Density-matrix conditions for a seven-site cluster with 13 bonds in the Hubbard model

The seven sites have one orbital each, and the 13 bonds are 1–2–…–7, 2–5, 2–7, 3–6, 3–7, 4–6, 4–7 and 5–7. The Hamiltonian is H = −Σ tᵢⱼhᵢⱼ + U Σ nᵢ↑nᵢ↓, where hᵢⱼ = Σσ (c†ᵢσ cⱼσ + h.c.) hops along a bond. The hopping tᵢⱼ is 0.5 on 2–3 and 2–5, and 1 on the other bonds, with U = 6.

We bound E₀, the lowest energy of this finite lattice model with nine electrons and any spin, by minimizing ⟨H⟩ under conditions that every two-electron density matrix obeys. The dual solutions are verified in interval arithmetic.

Bounds are rounded outwards (lower ones down, upper ones up). Gaps, gains and their percentages come from the printed numbers.

The one-electron levels are −3.866, −1.032, 0, 0.538, 1, 1.521 and 1.839, so nine free electrons leave an open shell, with one in the orbital at 1. The best determinant found, with Sᶻ = 3/2, gives E₀ ≤ 7.042 and a Lanczos vector of spin 1/2 over 735 determinants gives E₀ ≤ 6.466, a correlation energy of 0.576.

Averaged over spin rotations and the four permutations of the sites that preserve H, the one- and two-electron density matrices have 287 distinct entries, which fix ⟨H⟩ and are tied by ⟨Σnᵢ⟩ = 9 and ⟨c†c(Σnᵢ − 9)⟩ = 0. Condition D asks for ⟨A†A⟩ ≥ 0 for every combination A of products cc, which gives blocks of 28 singlet and 21 triplet pairs. Alone, it lets all 36 electron pairs take the ground state of two electrons with the one-body terms divided by 8. That energy is at least −0.7885 for a singlet and −0.6123 for a triplet, so E₀ ≥ 36×(−0.7885) = −28.3860. This puts 7.86 electrons in one orbital.

Q does the same for c†c†, and G for c†c less a constant, with 49 charge and 49 spin operators. T1 and T2 ask for ⟨A†A + AA†⟩ ≥ 0 with A made of ccc or of c†cc, in which three-electron terms cancel; T2 has 343 spin-½ and 147 spin-3/2 operators. Symmetry splits the blocks further.

conditions | largest block | seconds | E₀ ≥ | gap/correlation energy
DQ | 17 | 0.1 | 5.508 | 166%
DG | 27 | 0.2 | 4.416 | 356%
DQG | 27 | 0.2 | 6.155 | 54%
DQG + T1 | 50 | 0.3 | 6.286 | 31%
DQG + T2 terms within a bond | 44 | 0.2 | 6.168 | 52%
DQG + T2 terms on any two sites | 71 | 0.3 | 6.195 | 47%
DQG + T1 + T2 | 155 | 1.7 | 6.395 | 12%
DQG at Sᶻ = ½, without the spin average | 53 | 0.8 | 6.212 | 44%

The optima found violate the missing conditions by these lowest eigenvalues, for A with a unit vector of coefficients over distinct products of spin orbitals.

optimum | Q (singlet, triplet) | G (charge, spin) | T1 (spin ½, 3/2) | T2 (spin ½, 3/2)
D | −3.1, −3.1 | −5.1, −28 | −3.3, −3.3 | −28, −28
DQ | imposed | −0.23, −0.30 | −0.14, −0.098 | −0.35, −0.35
DG | −0.23, −0.062 | imposed | −0.17, −0.0043 | −0.24, −0.13
DQG | imposed | imposed | −0.055, −0.018 | −0.084, −0.053
DQG + T1 | imposed | imposed | imposed | −0.039, −0.037

A most violated T2 operator at the DQG optimum has 1%, 69% and 30% of its weight on one, two and three sites. Of the 0.240 that T1 and T2 gain together, T1 alone brings 55% and T2 within bonds 5%. Taking one block out of DQG lowers its unrounded bound by 1.606 for Q's singlets, 0.161 for G's spin block, 0.041 for D's singlets, 0.021 for G's charge block and 0.020 for Q's triplets, and by under 0.001 for D's triplets. Some of the uncertified optimal moments compare with the symmetry-averaged trial state's as follows.

moment | DQ | DQG | all five | trial state
⟨n₁⟩ | 1.397 | 1.383 | 1.391 | 1.377
⟨n₂⟩ | 1.290 | 1.353 | 1.369 | 1.375
⟨n₃⟩ | 1.270 | 1.270 | 1.265 | 1.260
⟨n₄⟩ | 1.262 | 1.237 | 1.236 | 1.243
⟨n₇⟩ | 1.247 | 1.249 | 1.240 | 1.241
⟨n₁↑n₁↓⟩ | 0.399 | 0.387 | 0.396 | 0.383
⟨n₂↑n₂↓⟩ | 0.300 | 0.373 | 0.394 | 0.403
⟨n₃↑n₃↓⟩ | 0.276 | 0.281 | 0.280 | 0.277
⟨n₄↑n₄↓⟩ | 0.267 | 0.245 | 0.250 | 0.260
⟨n₇↑n₇↓⟩ | 0.258 | 0.261 | 0.260 | 0.265
⟨h₁₂⟩ | 1.116 | 0.999 | 0.995 | 1.014
⟨h₂₃⟩ | 0.187 | 0.298 | 0.288 | 0.251
⟨h₂₇⟩ | 0.979 | 0.736 | 0.769 | 0.800
⟨h₃₄⟩ | 0.678 | 0.606 | 0.582 | 0.582
⟨h₃₇⟩ | 0.586 | 0.499 | 0.490 | 0.496
⟨S₁·S₂⟩ | −0.307 | −0.134 | −0.131 | −0.138
⟨S₂·S₃⟩ | −0.007 | −0.011 | −0.006 | 0.001
⟨S₂·S₇⟩ | −0.317 | −0.142 | −0.149 | −0.164
⟨S₃·S₄⟩ | −0.137 | −0.085 | −0.071 | −0.069
natural occupation 4 | 1.805 | 1.577 | 1.614 | 1.652
natural occupation 5 | 1.089 | 1.028 | 1.002 | 1.000
natural occupation 6 | 0.195 | 0.520 | 0.472 | 0.402

As the electron number N varies, the first three rungs give these lower bounds.

N | best determinant | trial spin | E₀ ≤ | DQ | DG | DQG | last gap/correlation energy
5 | −6.176 | 1/2 | −7.025 | −8.236 | −7.383 | −7.350 | 38%
6 | −4.529 | 0 | −5.282 | −7.120 | −6.039 | −6.009 | 97%
7 | −2.580 | 1/2 | −3.149 | −4.863 | −3.855 | −3.709 | 98%
8 | 1.639 | 1 | 1.105 | −0.335 | −0.258 | 0.542 | 105%
9 | 7.042 | 1/2 | 6.466 | 5.508 | 4.416 | 6.155 | 54%
10 | 13.009 | 1 | 12.751 | 12.250 | 10.055 | 12.601 | 58%
11 | 19.640 | 1/2 | 19.475 | 19.256 | 16.649 | 19.427 | 29%